A correlation in the Ising ferromagnet on the NbO net

The infinite NbO net has sites A, B and C in each cell (x,y,z). The bonds are A–B, A–B(−1,−1,0), A–C, A–C(−1,0,−1), B–C(0,1,0), B–C(0,0,−1) and their translates, where a bare letter means cell 0. Each site has a spin + or −, and δᵢⱼ is 1 for equal spins and 0 otherwise. The Boltzmann weight has a factor (4/3)^δᵢⱼ for each bond. Up to a shift of the energy's zero, that is H = −ΣJσᵢσⱼ with βJ = 0.144. Bound ⟨δᵢⱼ⟩ on sites A and C(−1,0,−1), averaged over the lattice's symmetries, in any periodic Gibbs state.

Bounds are rounded outwards (lower ones down, upper ones up), and the gaps between them come from the printed numbers.

Averaging over lattice symmetries and reversing all spins keeps a state Gibbs. In a Gibbs state any finite set of free sites has Boltzmann probabilities given its boundary (the Dobrushin–Lanford–Ruelle equations), but the boundary's distribution is unknown. So any quantity's average lies between its least and greatest conditional mean, and terms that average to zero by symmetry may be added to it first. The tables give these conditional means, with one boundary state for each distinct row of means, and in each ⟨X⟩ is the wanted average.

Let site 0 = A be free, with the boundary 1 = B, 2 = B(−1,−1,0), 3 = C, 4 = C(−1,0,−1). Take X = (δ₀₁ + δ₀₂ + δ₀₃ + δ₀₄)/4.
boundary | odds +:− | X
++++ | 256:81 | 256/337
+++− | 16:9 | 57/100
++−− | 1:1 | 1/2
X is least at ++−−, so ⟨X⟩ ≥ 1/2. X is greatest at ++++, so ⟨X⟩ ≤ 256/337.

Let sites 0 = B(−1,−1,0) and 1 = A be free, with the boundary 2 = A(−1,−1,0), 3 = C(−1,0,0), 4 = C(−1,−1,−1), 5 = B, 6 = C, 7 = C(−1,0,−1). Take X = δ₀₁ and Y = (δ₀₂ + δ₀₃ + δ₀₄ + δ₁₅ + δ₁₆ + δ₁₇)/6. By symmetry ⟨X⟩ = ⟨Y⟩.
boundary | odds ++:+−:−+:−− | X | Y | X − (5/16)(X − Y) | X + (7/13)(X − Y)
++++++ | 4096:1296:1296:729 | 0.6505 | 0.7270 | 0.674 | 0.609
+++++− | 256:144:81:81 | 337/562 | 0.6225 | 0.607 | 0.587
++++−− | 256:256:81:144 | 400/737 | 81/134 | 0.562 | 0.509
+++−−− | 2304:4096:729:2304 | 4608/9433 | 6400/9433 | 5168/9433 | 0.386
++−++− | 16:9:9:9 | 25/43 | 68/129 | 0.564 | 1024/1677
++−+−− | 16:16:9:16 | 32/57 | 89/171 | 0.549 | 0.583
X − (5/16)(X − Y) is least at +++−−−, so ⟨X⟩ ≥ 5168/9433. X + (7/13)(X − Y) is greatest at ++−++−, so ⟨X⟩ ≤ 1024/1677.

Using every such identity gives a linear program for the boundary states' probabilities. Each row below adds one set of free sites, which replaces any that it contains. Gaps are relative to |⟨δᵢⱼ⟩ − 1/2|, the distance from random states, which is 0.0720 at the last row's midpoint.
region added | unknowns | ⟨δᵢⱼ⟩ ≥ | ⟨δᵢⱼ⟩ ≤ | gap | time
each single site | 4 | 0.500 | 0.760 | 361% | <0.01 s
B(−1,−1,0), A | 12 | 0.548 | 0.611 | 88% | <0.01 s
A, B, A(1,1,0) | 38 | 0.554 | 0.601 | 65% | 0.02 s
C(−1,−1,−1), B(−1,−1,0), A | 86 | 0.562 | 0.586 | 33% | 0.05 s
B(−1,−1,0), A, B, A(1,1,0) | 158 | 0.563 | 0.584 | 29% | 0.1 s
C(−1,0,−1), B(−1,0,0), A, B, A(0,1,0) | 638 | 0.566 | 0.578 | 17% | 2 s
C(−1,0,−1), B(−1,0,0), A, B, A(0,1,0), C(0,1,0) | 320 | 0.566 | 0.578 | 17% | 0.8 s

In row 5, the range is [0.516, 0.625] from one region and its own symmetries alone, the same with identities between single sites and [0.563, 0.584] with those between pairs. With the weight (4/3)^(δᵢⱼ) changed to w^(δᵢⱼ), row 5 gives [0.523, 0.525] at w = 11/10, [0.543, 0.549] at w = 6/5, [0.594, 0.692] at w = 5/3 and [0.626, 0.920] at w = 5/2.